Exactly solvable pieces for the mixed-spin (1/2, 5/2) Heisenberg model on a bond-depleted checkerboard lattice, J = (1, 1/2, 1/3, −1/4)

Spins 1/2 (A and B sites) and 5/2 (C sites) sit on an infinite checkerboard lattice with 1/3 of its bonds removed. Its 2D cell has four sites (A, B, C1, C2), and B(0,−1) is B shifted by (0,−1) cells. Each cell's eight bonds form four symmetry classes:
class 1, J₁ = 1: A–C1, A–C2 (making three-site paths)
class 2, J₂ = 1/2: A–B, A–B(0,−1) (making chains)
class 3, J₃ = 1/3: A–C1(−1,0), A–C2(1,0) (making three-site paths)
class 4, J₄ = −1/4: B–C1, B–C2(0,1) (making three-site paths)
H = Σ J Sᵢ·Sⱼ counts each bond once, with ħ = 1. Bound the ground-state energy per site, e.

Decimal bounds are rounded outwards (lower ones down, upper ones up). Gaps and percentages come from the printed numbers.

Let cₖ be the mean of ⟨S·S⟩ over class k. The classes have 1/2, 1/2, 1/2 and 1/2 bonds per site, so e = (1/2)c₁ + (1/4)c₂ + (1/6)c₃ − (1/8)c₄. An operator inequality on a small piece, averaged over its symmetry copies, constrains c₁, c₂, c₃ and c₄ in any state. Minimizing e under such constraints gives a lower bound. A piece's sites are numbered as listed, and a sum of spins shares its letter with its quantum number.

Single bonds allow −7/4 ≤ c₁, c₃, c₄ ≤ 5/4 for spins 1/2 and 5/2 and −3/4 ≤ c₂ ≤ 1/4 for spins 1/2 and 1/2, so e ≥ −145/96, with the optimum c = (−7/4, −3/4, −7/4, 5/4).

Stars.
(a) On the three-arm star {A, C1, C2, C1(−1,0)}, K = S₂+S₃+S₄ and T = S₁+K give S₁·K = (1/2)T(T+1) − (1/2)K(K+1) − 3/8, with minimum −17/4 at (K, T) = (15/2, 7) (next −15/4 at (13/2, 6), then −13/4 at (11/2, 5)). Its bonds 1–2, 1–3 (class 1) and 1–4 (class 3) give 2c₁ + c₃ ≥ −17/4, which the last optimum's −21/4 violates.
(b) On the four-arm star {A, B, B(0,−1), C1, C2}, K = S₂+S₃+S₄+S₅ and T = S₁+K give S₁·K = (1/2)T(T+1) − (1/2)K(K+1) − 3/8, with minimum −7/2 at (K, T) = (6, 11/2) (next −3 at (5, 9/2), then −5/2 at (4, 7/2)). Its bonds 1–4, 1–5 (class 1) and 1–2, 1–3 (class 2) give 2c₁ + 2c₂ ≥ −7/2, which the last optimum's −5 violates.
(c) On the four-arm star {A, C1, C2, C1(−1,0), C2(1,0)}, K = S₂+S₃+S₄+S₅ and T = S₁+K give S₁·K = (1/2)T(T+1) − (1/2)K(K+1) − 3/8, with minimum −11/2 at (K, T) = (10, 19/2) (next −5 at (9, 17/2), then −9/2 at (8, 15/2)). Its bonds 1–2, 1–3 (class 1) and 1–4, 1–5 (class 3) give 2c₁ + 2c₃ ≥ −11/2, which the last optimum's −7 violates.
By c₄ ≤ 5/4, (a), (b) and (c), e = (1/8)(−c₄) + (1/12)(2c₁ + c₃) + (1/8)(2c₁ + 2c₂) + (1/24)(2c₁ + 2c₃) ≥ −5/32 − 17/48 − 7/16 − 11/48 = −113/96, now at c = (−3/2, −1/4, −5/4, 5/4).

Simplices gain nothing, as c = (−3/2, −1/4, −5/4, 5/4) still satisfies the one inequality kept for these pieces: c₁ + c₂ + c₄ ≥ −13/4, from equal weights on the triangle {A, B, C1}.

Complete multipartite pieces.
(d) On the square {A, A(1,0), C1, C2(1,0)} (opposite corners first), K = S₁+S₂, L = S₃+S₄ and T = K+L give K·L = (1/2)T(T+1) − (1/2)L(L+1) − (1/2)K(K+1), with minimum −6 at (K, L, T) = (1, 5, 4) (next −5 at (1, 4, 3)). Its bonds 1–3, 2–4 (class 1) and 1–4, 2–3 (class 3) give 2c₁ + 2c₃ ≥ −6, which the last optimum's −11/2 satisfies.
They gain nothing, as c = (−3/2, −1/4, −5/4, 5/4) still satisfies the one inequality kept for these pieces.

Pieces with weighted inner bonds gain nothing, as c = (−3/2, −1/4, −5/4, 5/4) still satisfies all 24 inequalities kept for these pieces, which aren't listed here.

Trial states give upper bounds.
Put B, C1 and C2 down and A up in every cell. Then 2 of 2, 2 of 2, 2 of 2 and 0 of 2 bonds are antiparallel, so c = (−5/4, −1/4, −5/4, 5/4) and e ≤ −101/96 < −1.0520.
On each antiparallel bond of class 1 or 2, with i up and j down, now apply exp(−2iθ SˣᵢSʸⱼ), and write s = sin θ, u = cos θ. These gates commute, and a partner of spin S shortens a site's mean spin by u^(2S). Summing 2S over a site's partners gives m = 12 (A), 2 (B) and 1 (C1, C2). With g = uᵐ⁻¹, a gated bond's ⟨S·S⟩ is multiplied by gᵢgⱼ + s(gᵢ + gⱼ), and any other's by u^(2S) for each partner that its ends don't share:
  c₁ = −(5/4)u¹¹ − (5/4)s − (5/4)su¹¹
  c₂ = −(1/4)u¹² − (1/4)su − (1/4)su¹¹
  c₃ = −(5/4)u¹³
  c₄ = (5/4)u
At s = 0.12, c ≈ (−1.44265, −0.28665, −1.13753, 1.24097) and e ≤ −1.1376.

Each row keeps the pieces above it, except in the last column. Gaps run from the exact fractions above to the −1.1376 of the gated state, relative to its magnitude.
pieces added | inequalities kept for these pieces (the strongest for each left side) | e ≥ | gap | e ≥ from these and single bonds
single bonds | 8 | −1.5105 | 33% | −1.5105
stars | 23 | −1.1771 | 3.5% | −1.1771
simplices | 1 | −1.1771 | 3.5% | −1.5105
complete multipartite pieces | 1 | −1.1771 | 3.5% | −1.4271
pieces with weighted inner bonds | 24 | −1.1771 | 3.5% | −1.1771
The last column also rests on:
  12c₁ + 6c₂ + c₄ ≥ −73/4, from weights 6 (1–2, 1–3, 1–4) and 1 (3–4) on the tailed triangle {A, C2, B, C1}
  12c₁ + 6c₂ + 6c₃ + c₄ ≥ −103/4, from weights 6 (1–2, 1–3, 1–4, 1–5) and 1 (4–5) on the 5-site piece {A, C2, C1(−1,0), B, C1}
  for complete multipartite pieces, e = (1/3)c₁ + (1/4)c₂ + (1/8)(−c₄) + (1/12)(2c₁ + 2c₃) ≥ −7/12 − 3/16 − 5/32 − 1/2 = −137/96
  for pieces with weighted inner bonds, e = (1/6)(−c₄) + (1/72)(12c₁ + 6c₂ + c₄) + (1/36)(12c₁ + 6c₂ + 6c₃ + c₄) ≥ −5/24 − 73/288 − 103/144 = −113/96
Of the inequalities kept in all rows together, 42 aren't printed above, as no bound in the table needs them.

So −1.1771 ≤ e ≤ −1.1376. The gated state leaves slack 0.0090 in c₄ ≤ 5/4, 0.2272 in (a), 0.0414 in (b) and 0.3396 in (c). Multiplied by 1/8, 1/12, 1/8 and 1/24, that is 3%, 48%, 13% and 36% of the gap of 0.0395. With e ≤ −1.1376, single bonds and the lettered inequalities force c₁ ≤ −1.026; −0.724 ≤ c₂ ≤ 0.075; −1.724 ≤ c₃ ≤ −0.638; c₄ ≥ 0.934.